12 + 4 unequal charges on the sphere S³ with the logarithmic repulsion −ln r

16 classical particles lie on the unit sphere in ℝ⁴: 12 of kind A with charge q = 1 and 4 of kind B with charge q = 4. A pair at chord distance r has the energy qq′ times −ln r. Enclose the lowest total energy E₀.

Bounds are rounded outwards (lower ones down, upper ones up). Unless stated otherwise, gaps come from the printed bounds, and shares of the gap are rounded so that they add up.

With t = x·y = 1 − r²/2, two unit charges have f(t) = −½ ln(2 − 2t). The zonal polynomials of S³ are P₁ = t, P₂ = (4t² − 1)/3, P₃ = 2t³ − t, P₄ = (16t⁴ − 12t² + 1)/5, … By the addition theorem, Σ_ij z_i z_j P_k(t_ij) ≥ 0 for any weights z.

First take z = q. Then any h = Σ c_k P_k ≤ f with c₁, c₂, … ≥ 0 gives E₀ ≥ [784c₀ − 76h(1)]/2, as Σq = 28 and Σq² = 76. That is the Delsarte–Yudin problem for M = 196/19 ≈ 10.316 equal particles. If their low multipoles vanished, a particle's partners would have Σ t^j = M⟨t^j⟩ − 1, with the uniform average ⟨t^j⟩, that is −1, 1.5789, −1, 0.2895, … The best h of degree m touches f at the nodes t of their Gauss or Radau rule, with weights w, and proves 38 Σ w f. The table uses the unrounded t and w.
m | t (w) | f(t) | lower bound
1 | −0.107 (9.32) | −0.3976 | −140.8
2 | −1 (1.54), 0.070 (7.77) | −0.6931, −0.3105 | −132.33
3 | −0.716 (2.78), 0.152 (6.53) | −0.6167, −0.2641 | −130.78

A single h touches f at the same t for all pairs, whatever their charges. Instead give pairs of the kinds a and b their own h_ab = c_ab + Σ G_k[a, b] P_k ≤ f. If the matrices G_k are positive semidefinite, each multipole term T_k = ½ Σ_ij q_i q_j G_k[a_i, a_j] P_k(t_ij) is nonnegative, and E is a constant plus Σ_pairs qq′(f − h_ab) + Σ T_k. A certificate of degree 4, checked in interval arithmetic, is
h_AA = −0.26692 + 0.6146 P₁ + 0.2767 P₂ + 0.1299 P₃ + 0.0414 P₄
h_AB = −0.28576 + 0.5519 P₁ + 0.1844 P₂ + 0.0422 P₃ − 0.0028 P₄
h_BB = −0.30685 + 0.4956 P₁ + 0.1229 P₂ + 0.0138 P₃ + 0.0002 P₄
The G_k pass an exact positivity test, with determinants 2.2×10⁻⁶, 3.1×10⁻⁶, 1.2×10⁻⁵, 4.4×10⁻⁷. The constant is qq′c_ab for each pair, less ½q² Σ_k G_k[a, a] for each particle:
E₀ ≥ 66 × (−0.26692) + 192 × (−0.28576) + 96 × (−0.30685) − 6 × 1.0626 − 32 × 0.6325 = −128.55584.

Semidefinite programs give the best certificates. The middle columns are the dual optimum's nearest shell with at least 0.05 partners, as t (partners), and are uncertified.
degree | A around A | A around B | B around B | lower bound | seconds
1 | 0.029 (11) | −0.093 (12) | −0.229 (3) | −140.2 | 0.09
2 | 0.288 (9.58) | 0.085 (9.29) | −0.157 (3) | −131.35 | 0.1
4 | 0.539 (5.24) | 0.172 (8.43) | −0.151 (2.72) | −128.546 | 0.2
5 | 0.544 (5.41) | 0.205 (6.83) | −0.124 (2.95) | −128.351 | 0.2
9 | 0.544 (5.41) | 0.205 (6.83) | −0.124 (2.95) | −128.351 | 0.5
16 | 0.544 (5.41) | 0.205 (6.83) | −0.124 (2.95) | −128.351 | 0.8

The best of 800 numerical descents has its nearest pairs in these ranges (up to four in a row).
pairs | t (partners) | energy of all such pairs
A around A | 0.64 (1), 0.58 to 0.53 (2.67), 0.47 to 0.41 (1.67), 0.26 (0.5) | −12.042
A around B | 0.29 to 0.18 (5.5), −0.01 (0.75), −0.34 (0.75), −0.52 (0.75) | −78.750
B around B | −0.09 (3) | −37.423
So −128.351 ≤ E₀ ≤ −128.215. Relative to the correlation energy (the 39.72 saved over random positions), the gap is 6.5% with a single h of degree 3, and with matrices 30% at degree 1, 7.9% at 2, 0.83% at 4, 0.34% at 5, 0.34% at 9 and 0.34% at 16.

From unrounded values, the last gap comes from f − h on AB pairs (33%), f − h on AA pairs (27%), T₅ (23%), T₃ (7%) and other terms, each no larger (10% in all). In the degree-16 certificate, the top eigenvectors of G₁, G₂, …, times the charges, weight a B 3.56, 2.6, 1.16, −0.38, −1.25 times as much as an A, against the charge ratio 4.